A sum of squares for an Anderson impurity model on a star with five arms

The operator cᵢσ removes an electron of spin σ, with nᵢσ = c†ᵢσcᵢσ and nᵢ = nᵢ↑ + nᵢ↓. Summing over both spins, over all sites and over the bonds 1–2, 1–3, 1–4, 1–5, 1–6, H = −Σ t(c†ᵢσcⱼσ + h.c.) + Σ U nᵢ↑nᵢ↓ + Σ ε nᵢ. There are N particles. Enclose the lowest eigenvalue E₀ for
  (a) t = 1; U = 2 on site 1 and 0 elsewhere; ε = −1 on site 1 and 0 elsewhere; N = 2
  (b) t = 2 on 1–3 and 1 elsewhere; U = 6 on site 1 and 0 elsewhere; ε = −3 on site 1 and 0 elsewhere; N = 2

Bounds are rounded outwards (lower ones down, upper ones up). Unless stated otherwise, percentages come from the rounded numbers as printed.

(a) The aim is to write the energy as a constant plus squares A†A, whose means cannot be negative. H is unchanged by complex conjugation, ↑ ↔ ↓ and the site permutations (2 3 4 5 6) and (2 3). Average the ground state over the group that these generate, and write ≃ between operators that then have equal means. Then H ≃ −2n₁↑ − 20c†₁↑c₂↑ + 2n₁↑n₁↓. Take
  A₁ = 5c₁↑ − 4c₃↑ − 4c₄↑ − 4c₆↑ + n₁↓c₁↑
    A₁†A₁ = 25n₁↑ + 16n₃↑ + 16n₄↑ + 16n₆↑ + 11n₁↑n₁↓ − (20c†₁↑c₃↑ + 20c†₁↑c₄↑ + 20c†₁↑c₆↑ − 16c†₃↑c₄↑ − 16c†₃↑c₆↑ − 16c†₄↑c₆↑ + 4n₁↓c†₁↑c₃↑ + 4n₁↓c†₁↑c₄↑ + 4n₁↓c†₁↑c₆↑ + h.c.) ≃ 25n₁↑ + 48n₂↑ − 120c†₁↑c₂↑ + 96c†₂↑c₃↑ + 11n₁↑n₁↓ − 24n₁↑c†₁↓c₂↓
  A₂ = 5c†₁↑ + 2c†₂↑ + 2c†₃↑ + 2c†₄↑ + 2c†₅↑ + 2c†₆↑ − n₁↓c†₁↑
    A₂†A₂ = 45 − 25n₁↑ − 9n₁↓ − 4n₂↑ − 4n₃↑ − 4n₄↑ − 4n₅↑ − 4n₆↑ + 9n₁↑n₁↓ − (10c†₁↑c₂↑ + 10c†₁↑c₃↑ + 10c†₁↑c₄↑ + 10c†₁↑c₅↑ + 10c†₁↑c₆↑ + 4c†₂↑c₃↑ + 4c†₂↑c₄↑ + 4c†₂↑c₅↑ + 4c†₂↑c₆↑ + 4c†₃↑c₄↑ + 4c†₃↑c₅↑ + 4c†₃↑c₆↑ + 4c†₄↑c₅↑ + 4c†₄↑c₆↑ + 4c†₅↑c₆↑ − 2n₁↓c†₁↑c₂↑ − 2n₁↓c†₁↑c₃↑ − 2n₁↓c†₁↑c₄↑ − 2n₁↓c†₁↑c₅↑ − 2n₁↓c†₁↑c₆↑ + h.c.) ≃ 45 − 34n₁↑ − 20n₂↑ − 100c†₁↑c₂↑ − 80c†₂↑c₃↑ + 9n₁↑n₁↓ + 20n₁↑c†₁↓c₂↓
  (Σn − 2) ≃ −2 + 2n₁↑ + 10n₂↑, whose mean is 0
Let W = 5A₁†A₁ + 6A₂†A₂ − 12(Σn − 2), and compare it with the energy term by term:
operator | coefficient in W | in 60H
c†₁↑c₂↑ | 5·(−120) + 6·(−100) = −1200 | −1200
n₁↑n₁↓ | 5·11 + 6·9 = 109 | 120
n₁↑ | 5·25 + 6·(−34) − 12·2 = −103 | −120
n₂↑ | 5·48 + 6·(−20) − 12·10 = 0 | 0
c†₂↑c₃↑ | 5·96 + 6·(−80) = 0 | 0
n₁↑c†₁↓c₂↓ | 5·(−24) + 6·20 = 0 | 0
1 | 6·45 − 12·(−2) = 294 | 0
So 60H ≃ W − 294 − 17n₁↑ + 11n₁↑n₁↓. As ⟨W⟩ ≥ 0 and products of n's have means in [0, 1] and the other terms in [−½, ½], E₀ ≥ (−294 − 17)/60 = −311/60 ≥ −5.1834.

For an upper bound, fill the orbital (2, 1, 1, 1, 1, 1) with both spins. Then γᵢⱼ = ⟨c†ᵢcⱼ⟩ for one spin is the sum of vᵢvⱼ/|v|² over the orbitals v, so γ₁₁ = 4/9, γ₂₂ = γ₃₃ = γ₄₄ = γ₅₅ = γ₆₆ = 1/9, γ₁₂ = γ₁₃ = γ₁₄ = γ₁₅ = γ₁₆ = 2/9. By Wick's theorem, ⟨nᵢnⱼ⟩ = γᵢᵢγⱼⱼ − γᵢⱼ², without the last term for opposite spins, so ⟨n₁↑n₁↓⟩ = 16/81. This gives −20·(2/9) = −40/9 from the hopping, 2·(16/81) = 32/81 from the interaction and −2·(4/9) = −8/9 from the site terms. So ⟨H⟩ = −400/81 ≤ −4.9382.

Hence −5.1834 ≤ E₀ ≤ −4.9382, a gap of 5.5% of the energy that the trial state gains by hopping (4.444). Numerically (uncertified) E₀ ≈ −5.0000, so the lower bound has 75% of the slack. Of the unrounded lower bound's slack in the ground state, in shares rounded to add up, the squares in turn hold 1%, 0%, and the leftover terms 99%.

(b) H is unchanged by complex conjugation, ↑ ↔ ↓ and the site permutations (2 4 5 6) and (2 4). Average the ground state over the group that these generate, and write ≃ between operators that then have equal means. Then H ≃ −6n₁↑ − 16c†₁↑c₂↑ − 8c†₁↑c₃↑ + 6n₁↑n₁↓. Take
  A₁ = 9c₁↑ − 4c₂↑ − 8c₃↑ − 4c₄↑ − 4c₅↑ − 4c₆↑ + 6n₁↓c₁↑
    A₁†A₁ = 81n₁↑ + 16n₂↑ + 64n₃↑ + 16n₄↑ + 16n₅↑ + 16n₆↑ + 144n₁↑n₁↓ − (36c†₁↑c₂↑ + 72c†₁↑c₃↑ + 36c†₁↑c₄↑ + 36c†₁↑c₅↑ + 36c†₁↑c₆↑ − 32c†₂↑c₃↑ − 16c†₂↑c₄↑ − 16c†₂↑c₅↑ − 16c†₂↑c₆↑ − 32c†₃↑c₄↑ − 32c†₃↑c₅↑ − 32c†₃↑c₆↑ − 16c†₄↑c₅↑ − 16c†₄↑c₆↑ − 16c†₅↑c₆↑ + 24n₁↓c†₁↑c₂↑ + 48n₁↓c†₁↑c₃↑ + 24n₁↓c†₁↑c₄↑ + 24n₁↓c†₁↑c₅↑ + 24n₁↓c†₁↑c₆↑ + h.c.) ≃ 81n₁↑ + 64n₂↑ + 64n₃↑ − 288c†₁↑c₂↑ − 144c†₁↑c₃↑ + 256c†₂↑c₃↑ + 192c†₂↑c₄↑ + 144n₁↑n₁↓ − 192n₁↑c†₁↓c₂↓ − 96n₁↑c†₁↓c₃↓
  A₂ = 15c†₁↑ + 4c†₂↑ + 8c†₃↑ + 4c†₄↑ + 4c†₅↑ + 4c†₆↑ − 6n₁↓c†₁↑
    A₂†A₂ = 353 − 225n₁↑ − 144n₁↓ − 16n₂↑ − 64n₃↑ − 16n₄↑ − 16n₅↑ − 16n₆↑ + 144n₁↑n₁↓ − (60c†₁↑c₂↑ + 120c†₁↑c₃↑ + 60c†₁↑c₄↑ + 60c†₁↑c₅↑ + 60c†₁↑c₆↑ + 32c†₂↑c₃↑ + 16c†₂↑c₄↑ + 16c†₂↑c₅↑ + 16c†₂↑c₆↑ + 32c†₃↑c₄↑ + 32c†₃↑c₅↑ + 32c†₃↑c₆↑ + 16c†₄↑c₅↑ + 16c†₄↑c₆↑ + 16c†₅↑c₆↑ − 24n₁↓c†₁↑c₂↑ − 48n₁↓c†₁↑c₃↑ − 24n₁↓c†₁↑c₄↑ − 24n₁↓c†₁↑c₅↑ − 24n₁↓c†₁↑c₆↑ + h.c.) ≃ 353 − 369n₁↑ − 64n₂↑ − 64n₃↑ − 480c†₁↑c₂↑ − 240c†₁↑c₃↑ − 256c†₂↑c₃↑ − 192c†₂↑c₄↑ + 144n₁↑n₁↓ + 192n₁↑c†₁↓c₂↓ + 96n₁↑c†₁↓c₃↓
Let W = A₁†A₁ + A₂†A₂:
operator | in W | in 48H
c†₁↑c₂↑ | −288 − 480 = −768 | −768
c†₁↑c₃↑ | −144 − 240 = −384 | −384
n₁↑n₁↓ | 144 + 144 = 288 | 288
n₁↑ | 81 − 369 = −288 | −288
n₂↑ | 64 − 64 = 0 | 0
c†₂↑c₃↑ | 256 − 256 = 0 | 0
c†₂↑c₄↑ | 192 − 192 = 0 | 0
n₁↑c†₁↓c₂↓ | −192 + 192 = 0 | 0
n₃↑ | 64 − 64 = 0 | 0
n₁↑c†₁↓c₃↓ | −96 + 96 = 0 | 0
1 | 353 | 0
So 48H ≃ W − 353. As ⟨W⟩ ≥ 0, E₀ ≥ −353/48 ≥ −7.3542.

For an upper bound, fill the orbital (3, 1, 2, 1, 1, 1) with both spins. Then γ₁₁ = 9/17, γ₂₂ = γ₄₄ = γ₅₅ = γ₆₆ = 1/17, γ₃₃ = 4/17, γ₁₂ = γ₁₄ = γ₁₅ = γ₁₆ = 3/17, γ₁₃ = 6/17. By Wick's theorem, ⟨n₁↑n₁↓⟩ = 81/289. This gives −16·(3/17) − 8·(6/17) = −96/17 from the hopping, 6·(81/289) = 486/289 from the interaction and −6·(9/17) = −54/17 from the site terms. So ⟨H⟩ = −2064/289 ≤ −7.1418.

Hence −7.3542 ≤ E₀ ≤ −7.1418, a gap of 3.8% of the energy that the trial state gains by hopping (5.647). Numerically E₀ ≈ −7.3523, so the upper bound has over 99% of the slack. The squares hold 50%, 50%.